The terms of spin 1 of d⁶ with a reversed quadrupole force: a test of Hund's first rule by pair counting

Six electrons occupy the 10 states of one l = 2 shell, without spin–orbit coupling. They interact with the Slater–Condon parameters F₂ = −3 and F₄ = 1 (F₂ = F²/49, F₄ = F⁴/441, and F⁰ is dropped). Bound E, the lowest of the seven terms of spin 1, and compare it with the term that Hund's rules pick.

Bounds are rounded outwards (lower ones down, upper ones up). Gaps and percentages come from the printed numbers.

H = Σ V_λ n_λ, where n_λ counts the pairs of orbital angular momentum λ, and the V_λ for λ = 0, 1, … are
¹S: 14 F₂ + 126 F₄ = 84
³P: 7 F₂ − 84 F₄ = −105
¹D: −3 F₂ + 36 F₄ = 45
³F: −8 F₂ − 9 F₄ = 15
¹G: 4 F₂ + F₄ = −11
Hund's term ⁵D occurs once and contains the determinant with m = 2, …, −2 up and m = 2 down. That has n₀ = 1/5, n₁ = 18/5, n₂ = 1, n₃ = 42/5 and n₄ = 9/5, so E(⁵D) = −210. Likewise m = 2, 1, 0, −1 up and m = 2, 1 down is a ³H state with n₀ = 1/5, n₁ = 12/5, n₂ = 9/7, n₃ = 38/5 and n₄ = 123/35, so E ≤ −102.0.

Minimizing ⟨H⟩ over mean n_λ ≥ 0, under conditions that every state obeys, bounds E from below. Of the 15 pairs, spin 1 makes Y = n₁ + n₃ = S(S + 1)/2 + 3·6·4/8 = 10 triplets. So E ≥ −1105.0, at n₁ = 10 and n₄ = 5. The squares of the charge and spin multipoles of rank k ≤ 4 can't be negative: G_k = 6 + 2 Σ R_k n_λ ≥ 0 and G′_k = 18 + 2 (Σ_(λ odd) − 3 Σ_(λ even)) R_k n_λ ≥ 0, with the 6j symbol R_k = 5(−1)^λ{2 2 λ; 2 2 k}. The four holes form pairs too. In a channel of w = 2λ + 1 (singlet) or 3(2λ + 1) (triplet) states, reordering the operators counts h_λ = n_λ + w(1 − 2·6/10) ≥ 0 of them, so n₀ ≥ 1/5, n₁ ≥ 9/5, n₂ ≥ 1, n₃ ≥ 21/5 and n₄ ≥ 9/5. With v particles unpaired (the seniority), the quasi-spin Casimir gives n₀ = (6 − v)(6 − v)/20. The levels divide into 2 with v = 2 and 5 with v = 4, so n₀ ≤ 4/5.

Each step imposes the violated condition that raises the bound most. Only the closest runners-up are named, and bounds come from the unrounded minima.
1. Imposing n₃ ≥ 21/5 gives E ≥ −601.0, at n₁ = 29/5, n₃ = 21/5 and n₄ = 5. In its place, G₄ (which was −7.3) would give −757.7, G₁ (which was −4.0) would give −817.0 and G′₁ (which was −19) would give −955.7.
2. G₄ = 6 + (126 n₀ − 84 n₁ + 36 n₂ − 9 n₃ + n₄)/63 is −2.25 there. Imposing G₄ ≥ 0 gives E ≥ −493.1, at n₀ = 1.136, n₁ = 29/5, n₃ = 21/5 and n₄ = 3.864. In its place, G′₁ (which was −12) would give −507.7, n₂ ≥ 1 would give −545.0 and n₀ ≥ 1/5 would give −582.0.
3. Imposing n₀ ≤ 4/5 gives E ≥ −457.8, at n₀ = 4/5, n₁ = 29/5, n₂ = 6/5, n₃ = 21/5 and n₄ = 3. In its place, n₂ ≥ 1 would give −463.7.
4. G₁ = 6 − (6 n₀ + 5 n₁ + 3 n₂ − 4 n₄)/3 is −37/15 there. Imposing G₁ ≥ 0 gains nothing, but moves the minimum to n₀ = 4/5, n₁ = 5.43, n₂ ≈ 0.4071, n₃ = 4.57 and n₄ ≈ 3.793.
5. Imposing n₂ ≥ 1 gives E ≥ −426.2, at n₀ ≈ 0.498, n₁ ≈ 5.20, n₂ = 1, n₃ ≈ 4.80 and n₄ ≈ 3.50. In its place, G′₁ (which was −0.20) would give −453.6.
Now all 14 hold. The linear program's multipliers give a certificate, in which no term after the first is negative in this sector. Using Σ n_λ = 15,
H = −23436/55 + (4221/55) G₄ + (189/11) G₁ + (588/11) h₂ + (672/11) (Y − 10) ≥ −23436/55.

The best S = 1 vector in 8 determinants, with n_λ ≈ 0.35, 4.25, 1.75, 5.75, 2.90, gives E ≤ −283.4. Its excess of 142.8 over −426.2 comes from the certificate's terms (multiplier times value in the unrounded state), led by (4221/55)·1.26 for G₄ (68%), (588/11)·0.750 for h₂ (28%) and (189/11)·0.333 for G₁ (4%). The linear program (1 ms) leaves a gap of 195% of 73.4, that vector's distance to ⁵D. For O cubic in the fermion operators, O†O + OO† ≥ 0 has no three-body part. These T1 and T2 conditions (50 ms) raise the bound to −331.6 (gap 66%).
So −121.6 ≤ E − E(⁵D) ≤ −73.4, with the lower bound from the run with T1 and T2, whose own certificate isn't printed. The trial state proves that ⁵D isn't the ground term.

Lower and upper bounds on the lowest term of each spin, measured from ⁵D:
S | how many | linear program | + T1, T2 | at most
2 | 1 | −72.0 | −67.5 | 0.0
1 | 7 | −216.2 | −121.6 | −73.4
0 | 8 | −182.0 | −144.5 | −143.0
⁵D is the only term with S = 2, so that row is exactly 0.
The ground state has S = 0, and a change of spin costs at least 21.4.